Gap of a frustration-free condensate with 4 modes

N bosons with annihilators a, b, c, d have the Hamiltonian H/N, where H = B₁†B₁ + B₂†B₂ + B₃†B₃ + 2B₄†B₄ + 2B₅†B₅ + B₆†B₆ + B₇†B₇ and
B₁ = a² − bc
B₂ = a² − bd
B₃ = a² − d²
B₄ = ab − cd
B₅ = ac − c²
B₆ = bd − c²
B₇ = cd − d²
Bound the least nonzero level Δ as N → ∞.

All bounds are rounded outwards (lower ones down, upper ones up). The percentage width comes from the printed bounds.

H is a sum of positive terms hᵢⱼ, one for each pair of particles. On monomials in the creation operators it acts by differentiation, and is an integer matrix. Two particles: H = [[6,0,0,−1,−1,0,0,−2], [0,2,0,0,0,0,−2,0], [0,0,2,0,0,−4,0,0], [−2,0,0,1,0,0,0,0], [−2,0,0,0,2,−2,0,0], [0,0,−2,0,−1,6,0,0], [0,−2,0,0,0,0,3,−2], [−2,0,0,0,0,0,−1,4]] on a²,ab,ac,bc,bd,c²,cd,d²; and H = 0 on any other pair. So a pair term has norm at most 8.031.

Upper bounds. A condensate φ on which every B vanishes has zero energy. Move one boson to an eigenvector of the weighted sum of ∇B∇Bᵀ/|φ|². That state is an eigenstate of H/N up to an error of order 1/√N, so each nonzero eigenvalue x is at least Δ. For example, by amplitudes a:b:c:d,
0:1:0:0 has [[2,0,0,0], [0,0,0,0], [0,0,1,0], [0,0,0,2]], x(x − 1)(x − 2)² = 0, so Δ ≤ 1.
1:1:1:1 has [[16,−2,−6,−8], [−2,5,−3,0], [−6,−3,10,−1], [−8,0,−1,9]]/4, x(16x³ − 160x² + 455x − 364) = 0, so Δ ≤ 1.369.

Lower bounds. H² sums products of pair terms that coincide (≥ 0), share one particle (T) or are disjoint (R ≥ 0). If T + tR ≥ κH for n particles and some fixed t, averaging over the n-subsets of N particles gives T + tR(n − 3)/(N − 3) ≥ κH(N − 2)/(n − 2). For large N the left side is at most H², so Δ ≥ κ/(n − 2).

Lower bounds on Δ as n grows. Knabe's version uses only the n-particle gap ε and the pair term's norm, and the other columns are κ/(n − 2):
n | largest matrix | gap ε of H ≥ | Knabe (ε − 8.031)/(n − 2) | t = 0 | t = 1 | t = 100 | seconds
3 | 19 | 1.022 | none | fails (≈ −2.0) | fails (≈ −2.0) | fails (≈ −2.0) | 0.02
4 | 34 | 2.197 | none | fails (≈ −0.73) | fails (≈ −0.26) | 0.596 | 0.03
5 | 55 | 3.217 | none | fails (≈ −0.26) | 0.0668 | 0.859 | 0.03
7 | 119 | 5.205 | none | 0.00452 | 0.411 | 0.979 | 0.07
10 | 285 | 8.263 | 0.029 | 0.180 | 0.648 | 0.9938 | 0.4

So 0.9938 ≤ Δ ≤ 1, a width of 0.62% of the upper bound. A worst state (uncertified) at n = 10, t = 100 has mean composition ≈0:90:10:≈0%, against 0:100:0:0% for the best condensate above.